Four estimates tested against bounds for hard-core bosons on a graph of five sites and six bonds

The bonds ⟨ij⟩ are 1–2, 1–3, 2–3, 2–4, 3–4, 3–5. N bosons, at most one to a site, have H = Σ [V nᵢnⱼ − t(bᵢ†bⱼ + bⱼ†bᵢ)]. On which side of the lowest eigenvalue E₀ do the usual estimates from three moments of a state φ fall?
  (a) N = 3; t = 2; V = −1; φ is spread over all configurations
  (b) N = 3; t = 1; V = 6; φ is built from a configuration of lowest energy
  (c) N = 3; t = 3; V = 8; φ is built from a configuration of lowest energy

Bounds are rounded outwards (lower ones down, upper ones up), while estimates and Ritz values are rounded to the nearest. Percentages come from the rounded numbers as printed.

(a) No off-diagonal element is positive, so by Perron–Frobenius some ground state is nonnegative and has every symmetry. Up to the site permutation (1 4), the amplitudes (with their weights) are ψ₁ on 11100 (2), ψ₂ on 11010 (1), ψ₃ on 11001 (2), ψ₄ on 10110 (1), ψ₅ on 10101 (2), ψ₆ on 10011 (1), ψ₇ on 01101 (1). The weight w counts the configurations that share an amplitude. H is symmetric for the squared norm Σ wψ², and ⟨H⟩ = Σ wψ(Hψ)/Σ wψ². On the amplitudes, H acts as
  (Hψ)₁ = −3ψ₁ − 2ψ₂ − 2ψ₃ − 2ψ₄
  (Hψ)₂ = −4ψ₁ − 2ψ₂ − 2ψ₄
  (Hψ)₃ = −2ψ₁ − ψ₃ − 2ψ₅ − 2ψ₆ − 2ψ₇
  (Hψ)₄ = −4ψ₁ − 2ψ₂ − 2ψ₄ − 2ψ₆
  (Hψ)₅ = −2ψ₃ − 2ψ₅ − 2ψ₆ − 2ψ₇
  (Hψ)₆ = −4ψ₃ − 2ψ₄ − 4ψ₅
  (Hψ)₇ = −4ψ₃ − 4ψ₅ − 2ψ₇

φ = (1, 1, 1, 1, 1, 1, 1) has Hφ = (−9, −8, −9, −10, −8, −10, −10) and H²φ = (81, 72, 83, 92, 74, 88, 88). Its means of H, H² and H³ are −90/10, 816/10, −7392/10, so its energy is η = −9, with variance σ² = 3/5 and third central moment κ = 6. In the span of φ and Hφ, the Ritz values are η + y ± √(y² + σ²) with y = κ/(2σ²), here −4 ± √(25 + 3/5) ≈ −9.060, 1.060, and φ's squared overlap with the lower state is p = [1 + y/√(y² + σ²)]/2 ≈ 0.994.

For any positive ψ, the lowest level is a weighted average of the entry-by-entry ratios Hψ/ψ, as the overlap of ψ with that nonnegative ground state shows. So the least ratio is a lower bound (Barta), while ⟨H⟩ is an upper bound. ψ = (47, 42, 48, 53, 43, 52, 52) gives Hψ = (−427, −378, −436, −482, −390, −470, −468), with ratios of about −9.09, −9, −9.08, −9.09, −9.07, −9.04, −9. The least gives E₀ ≥ −482/53 ≥ −9.0944, and ⟨H⟩ = (−40138 − 15876 − 41856 − 25546 − 33540 − 24440 − 24336)/(4418 + 1764 + 4608 + 2809 + 3698 + 2704 + 2704) ≤ −9.0610.

Hence −9.0944 ≤ E₀ ≤ −9.0610, a gap of 0.55% of the trial energy's depth below the best unsymmetrized configuration (at −3). Numerically (uncertified) E₀ ≈ −9.0612, so the lower bound has over 99% of the slack.

Set against that enclosure, the estimates from φ (with the Ritz values and p unrounded) are
  Weinstein, η − σ: −9.775, below E₀
  Temple, η − σ²/(β − η) with the upper Ritz value for β: −9.060, above E₀
  Davidson, which multiplies the lower Ritz value's gain on η by 2 − p: −9.060, above E₀
  connected moments, η − σ⁴/κ: −9.060, above E₀
Temple's formula has returned the lower Ritz value, an upper bound: it needs a β that is at most the second level.

(b) Now
  (Hψ)₁ = 18ψ₁ − ψ₂ − ψ₃ − ψ₄
  (Hψ)₂ = −2ψ₁ + 12ψ₂ − ψ₄
  (Hψ)₃ = −ψ₁ + 6ψ₃ − ψ₅ − ψ₆ − ψ₇
  (Hψ)₄ = −2ψ₁ − ψ₂ + 12ψ₄ − ψ₆
  (Hψ)₅ = −ψ₃ + 12ψ₅ − ψ₆ − ψ₇
  (Hψ)₆ = −2ψ₃ − ψ₄ − 2ψ₅
  (Hψ)₇ = −2ψ₃ − 2ψ₅ + 12ψ₇

φ = (0, 0, 0, 0, 0, 1, 0) has Hφ = (0, 0, −1, −1, −1, 0, 0) and H²φ = (2, 1, −5, −12, −11, 5, 4). Its means of H, H² and H³ are 0, 5, 44, so η = 0, with σ² = 5 and κ = 44. The Ritz values are 22/5 ± √(484/25 + 5) ≈ −0.536, 9.336, and p ≈ 0.946.

ψ = (1, 1, 11, 5, 6, 60, 3) gives Hψ = (1, 5, −4, −3, −2, −39, 2), with ratios of about 1, 5, −0.36, −0.6, −0.33, −0.65, 0.67. The least gives E₀ ≥ −0.65, and ⟨H⟩ = (2 + 5 − 88 − 15 − 24 − 2340 + 6)/(2 + 1 + 242 + 25 + 72 + 3600 + 9) = −818/1317 ≤ −0.6211.

Hence −0.65 ≤ E₀ ≤ −0.6211, a gap of 4.7% of the trial energy's depth below the best unsymmetrized configuration (at 0). Numerically E₀ ≈ −0.6233, so the lower bound has 92% of the slack.

Set against that enclosure, the estimates from φ (with the Ritz values and p unrounded) are
  Weinstein: −2.236, below E₀
  Temple: −0.536, above E₀
  Davidson: −0.565, above E₀
  connected moments: −0.568, above E₀

(c) Now
  (Hψ)₁ = 24ψ₁ − 3ψ₂ − 3ψ₃ − 3ψ₄
  (Hψ)₂ = −6ψ₁ + 16ψ₂ − 3ψ₄
  (Hψ)₃ = −3ψ₁ + 8ψ₃ − 3ψ₅ − 3ψ₆ − 3ψ₇
  (Hψ)₄ = −6ψ₁ − 3ψ₂ + 16ψ₄ − 3ψ₆
  (Hψ)₅ = −3ψ₃ + 16ψ₅ − 3ψ₆ − 3ψ₇
  (Hψ)₆ = −6ψ₃ − 3ψ₄ − 6ψ₅
  (Hψ)₇ = −6ψ₃ − 6ψ₅ + 16ψ₇

φ = (0, 0, 0, 0, 0, 1, 0) has Hφ = (0, 0, −3, −3, −3, 0, 0) and H²φ = (18, 9, −15, −48, −39, 45, 36). Its means of H, H² and H³ are 0, 45, 468, so η = 0, with σ² = 45 and κ = 468. The Ritz values are 26/5 ± √(676/25 + 45) ≈ −3.288, 13.688, and p ≈ 0.806.

ψ = (4, 3, 22, 11, 14, 60, 11) gives Hψ = (−12, −9, −91, −37, −55, −249, −40), with ratios of about −3, −3, −4.14, −3.36, −3.93, −4.15, −3.64. The least gives E₀ ≥ −4.15, and ⟨H⟩ = (−96 − 27 − 4004 − 407 − 1540 − 14940 − 440)/(32 + 9 + 968 + 121 + 392 + 3600 + 121) ≤ −4.0919.

Hence −4.15 ≤ E₀ ≤ −4.0919, a gap of 1.4% of the trial energy's depth below the best unsymmetrized configuration (at 0). Numerically E₀ ≈ −4.0938, so the lower bound has 97% of the slack.

Set against that enclosure, the estimates from φ (with the Ritz values and p unrounded) are
  Weinstein: −6.708, below E₀
  Temple: −3.288, above E₀
  Davidson: −3.924, above E₀
  connected moments: −4.327, below E₀